Lower bounds from spin-reflection positivity for a 16-site piece of the square lattice in the attractive Hubbard model

The sites, with one orbital each, lie on a square grid:

         1
 2   3   4   5   6
 7   8       9  10
11  12  13  14
        15  16

The 20 nearest-neighbour bonds are 2–3–4–5–6, 7–8, 9–10, 11–12–13–14, 15–16, 1–4, 2–7, 3–8, 5–9, 6–10, 7–11, 8–12, 9–14, 13–15 and 14–16. The Hamiltonian is H = −Σ tᵢⱼhᵢⱼ + U Σ nᵢ↑nᵢ↓, where hᵢⱼ = Σσ (c†ᵢσ cⱼσ + h.c.) hops along a bond. The hopping tᵢⱼ is −0.3 on the diagonals 1–3, 1–5, 2–8, 3–7, 4–8, 4–9, 5–10, 6–9, 7–12, 8–11, 8–13, 9–13, 10–14, 12–15, 13–16 and 14–15, and 1 on the other bonds, with U = −3.

E(N) is the lowest energy of this finite lattice model with N electrons. We certify E(4) and its even neighbours.

Bounds are rounded outwards (lower ones down, upper ones up), unless marked ≈. Differences and percentages come from the printed numbers, and errors marked < are rounded up.

Every multiplet of 4 electrons has a state with two of each spin. Its amplitudes form a 120×120 matrix W, indexed by the up and down occupations a and b. H acts as L(W) = TW + WT + D∘W, where T is the one-body operator for two spinless fermions, ∘ multiplies entries and D(a, b) = −3a·b. So D is minus a Gram matrix.

Replacing a Hermitian W by |W| can't raise that term and changes no other, so some lowest state has W₀ ⪰ 0 (Lieb). If W ≻ 0 and L(W) ⪰ eW, then E(4) tr(W₀W) = tr(W₀L(W)) ≥ e tr(W₀W). This matrix form of Barta's bound needs only 120×120 factorizations for 14,400 amplitudes. The one-electron levels are −2.086, −1.924, −1.849, −1.444, −1.153, −0.868, −0.773, −0.427, −0.357, 0.131, 0.170, 0.859, 1.378, 2.371, 2.685 and 3.288. W = 1 has L(W) = 2T − 6, so the lowest two give e ≈ 2×(−4.010) − 6 = −14.020. The best determinant found gives −9.44052 and a converged Lanczos vector −10.34201. Errors below are measured from the latter, as shares of the correlation energy between the two, 0.90149.

The matrix exp(−βT) is a number-projected BCS state, and multiplying its entries by exp(−gD), a Gutzwiller factor, keeps it positive. With tr W² = 1 and δ = 10⁻⁷ added to the diagonal, the largest e and the Rayleigh quotient bracket E(4) (a dash is below −100):

β | g = 0 | g = 0.05 | g = 0.1 | g = 0.2 | g = 0.3
0.3 | [−11.8, −9.3] | [−12.0, −9.1] | [−12.2, −8.8] | [−12.5, −8.3] | [−12.9, −7.8]
0.5 | [−25, −9.81] | [−11.22, −9.74] | [−11.5, −9.59] | [−11.9, −9.1] | [−12.3, −8.5]
0.7 | [−72, −9.91] | [−17.6, −9.98] | [−10.99, −9.93] | [−11.5, −9.56] | [−11.9, −9.0]
1.5 | [–, −9.72] | [−32, −9.99] | [−16.3, −10.15] | [−11.04, −10.14] | [−11.05, −9.75]
3 | [–, −9.39] | [−41, −9.68] | [−23, −9.90] | [−14.7, −10.10] | [−12.8, −9.92]
10 | [–, −9.1] | [−58, −9.39] | [−43, −9.61] | [−35, −9.88] | [−31, −9.83]

The best lower bound here, at β = 0.7 and g = 0.1, errs by 72%, and the best upper bound, at β = 1.5 and g = 0.1, by 21%. The latter state's own lower bound is worse than that of W = 1. Lanczos vectors grown from W = 1 needn't be positive, so δ is tuned for their lower bounds.

steps | least eigenvalue of W | δ | E(4) ≥ | error | E(4) ≤ | error
4 | −0.02 | 0.03 | −11.22 | 97% | −9.874 | 52%
8 | −0.002 | 0.03 | −10.98 | 71% | −10.284 | 6.4%
12 | 3×10⁻⁴ | 0.01 | −11.00 | 73% | −10.3324 | 1.1%
16 | 7×10⁻⁴ | 0.003 | −10.58 | 26% | −10.3398 | 0.25%
24 | 6×10⁻⁴ | 0.001 | −10.46 | 13% | −10.34188 | 0.014%
32 | 7×10⁻⁴ | 10⁻⁴ | −10.3499 | 0.88% | −10.34201 | <0.002%

After 111 Lanczos steps, W's eigenvalues begin 0.607, 0.449, 0.292, 0.234 and 0.203. With δ = 10⁻⁷ it proves −10.34203 ≤ E(4) ≤ −10.34201, in 0.1 s. Other sectors go the same way.

N | size of W | free electrons | E(N) ≥ | E(N) ≤ | E(N) − E(N − 2)
2 | 16 | −4.172 | −5.2150 | −5.2149 | –
4 | 120 | −8.020 | −10.3421 | −10.3420 | [−5.1272, −5.1270]
6 | 560 | −11.718 | −15.3386 | −15.3385 | [−4.9966, −4.9964]

So at N = 4 the next pair costs 0.1304 to 0.1308 more than the last, against 0.150 for free electrons.